Entropy of the four-colouring problem on the triangle-centred kagome lattice

The infinite triangle-centred kagome lattice has sites A to E in each cell (x,y). The bonds are A–B, A–C(−1,0), A–E(0,−1), B–C, B–C(−1,0), B–D, B–E, B–E(0,−1), C–D, C–E, C–E(1,−1), D–E and their translates, where a bare letter means cell 0. Each site has one of the colours a, b, c, d, and δᵢⱼ is 1 for equal colours and 0 otherwise. The Boltzmann weight has a factor (1 − δᵢⱼ) for each bond. Z sums these weights on a box of N sites with free boundaries. Bound p = lim (ln Z)/N, the entropy per site.

Bounds are rounded outwards (lower ones down, upper ones up). Gaps and percentages come from the printed numbers.

Give the states a, b, c, d independent probabilities (0, 1, 0, 0) on A and D; (1, 0, 0, 0) on B; (0, 0, 1, 0) on C; (0, 0, 0, 1) on E, which breaks no exclusion. No state has an entropy above p, so p ≥ 0.0000.

Order the sites by y, then x, then letter, and write the weight as a product of one factor W per site, which depends on that site and on a few earlier ones, its shield. Summing over the last site turns its W into a number R(shield), and so on backwards, so each site multiplies Z by between min R and max R. Moving a positive factor from some sites in one W to their translates in another leaves p unchanged, and can make R more even. Each site is numbered 0, and its shield 1, 2, … is the first k of its list, but always includes those before the semicolon, with which it interacts.
A: C(−1,0), E(0,−1); E(1,−1), E(−1,0), E(2,−1), E(−2,0), E(3,−1)
B: A, C(−1,0), E(0,−1); E(1,−1), E(−1,0), E(2,−1), E(−2,0)
C: B, E(1,−1); E(2,−1), E(−1,0), E(3,−1), E(−2,0), E(4,−1)
D: C, B; E(−1,0), E(2,−1), E(−2,0), E(1,−1), E(3,−1)
E: D, C, B; E(−1,0), E(2,−1), E(−2,0), E(1,−1)
Shield states are listed up to permuting the colours. States that break an exclusion within the shield cannot occur, and are left out.

With nothing moved, only the sites that interact with site 0 matter.
A: With the exclusion already obeyed on 1–2, W = (1 − δ₀₁)(1 − δ₀₂), and R = 2 always.
B: With the exclusion already obeyed on 1–2, 1–3 and 2–3, W = (1 − δ₀₁)(1 − δ₀₂)(1 − δ₀₃), and R = 1 always.
C: W = (1 − δ₀₁)(1 − δ₀₂), so R(aa) = 3, R(ab) = 2.
D: With the exclusion already obeyed on 1–2, W = (1 − δ₀₁)(1 − δ₀₂), and R = 2 always.
E: With the exclusion already obeyed on 1–2, 1–3 and 2–3, W = (1 − δ₀₁)(1 − δ₀₂)(1 − δ₀₃), and R = 1 always.
Hence 2 × 1 × 2 × 2 × 1 ≤ e^(5p) ≤ 2 × 1 × 3 × 2 × 1, and 0.415 ≤ p ≤ 0.497.

At k = 4, move factors from 1,3 of A to 0,3 of C; 2,3 of A to 4,0 of E; 1,4 of B to 0,3 of A; 2,4 of B to 0,3 of C; 3,4 of B to 4,0 of E; 1,2 of C to 0,4 of B and 2,3 of C to 4,0 of E.
A: With the exclusion already obeyed on 1–2 and 1–4, W = (1 − δ₀₁)(1 − δ₀₂) · (5/6)^(δ₁₃ + δ₂₃) · (5/7)^δ₀₃, so R(abcb) = R(abcc) = R(abcd) = 5/7 + 1 = 12/7, and otherwise R = 5/3.
B: With the exclusion already obeyed on 1–2, 1–3 and 2–3, W = (1 − δ₀₁)(1 − δ₀₂)(1 − δ₀₃) · (7/5)^(δ₀₄ + δ₁₄ + δ₂₄ + δ₃₄), and R = 7/5 always.
C: W = (1 − δ₀₁)(1 − δ₀₂) · (6/5)^δ₀₃ · (5/7)^(δ₀₃ + δ₁₂) · (6/7)^δ₂₃, so R(aaaa) = R(aaab) = 3×30/49 = 90/49, R(aaba) = R(aabb) = R(aabc) = 30/49 + 2×5/7 = 100/49, R(abaa) = R(abab) = R(abac) = 2, R(abba) = R(abbb) = R(abbc) = 2×6/7 = 12/7, and otherwise R = 13/7.
D: With the exclusion already obeyed on 1–2, W = (1 − δ₀₁)(1 − δ₀₂), and R = 2 always.
E: With the exclusion already obeyed on 1–2, 1–3 and 2–3, W = (1 − δ₀₁)(1 − δ₀₂)(1 − δ₀₃) · (6/5)^δ₀₄ · (5/7)^δ₀₄ · (7/6)^δ₀₄, and R = 1 always.
Hence 5/3 × 7/5 × 12/7 × 2 × 1 ≤ e^(5p) ≤ 12/7 × 7/5 × 100/49 × 2 × 1, and 0.415 ≤ p ≤ 0.457.

Next, arbitrary moved factors are optimized for each side separately, the lower one by a local search. The upper bound is then the Markov entropy decomposition, which replaces the entropy per site by that of a site given its shield. Gaps are relative to Δ ≈ 0.441, the midpoint of the best bounds.
k | shield states | p ≥ | p ≤ | gap/Δ | time
2 | 6 | 0.415 | 0.497 | 19% | 0.3 s
3 | 13 | 0.415 | 0.497 | 19% | 0.3 s
4 | 40 | 0.429 | 0.454 | 5.7% | 0.9 s
5 | 141 | 0.432 | 0.450 | 4.1% | 7 s
6 | 499 | 0.4351 | 0.4436 | 1.9% | 0.4 s
7 | 1,883 | 0.4390 | 0.4420 | 0.68% | 3 s

The Bethe approximation, 0.6959, lies 58% of Δ above the best upper bound. At k = 6, the upper bound is 0.497 with nothing moved, no better with one-site factors, 0.4466 with pairs, 0.4437 with triples and 0.4436 with four-site factors, as with all factors.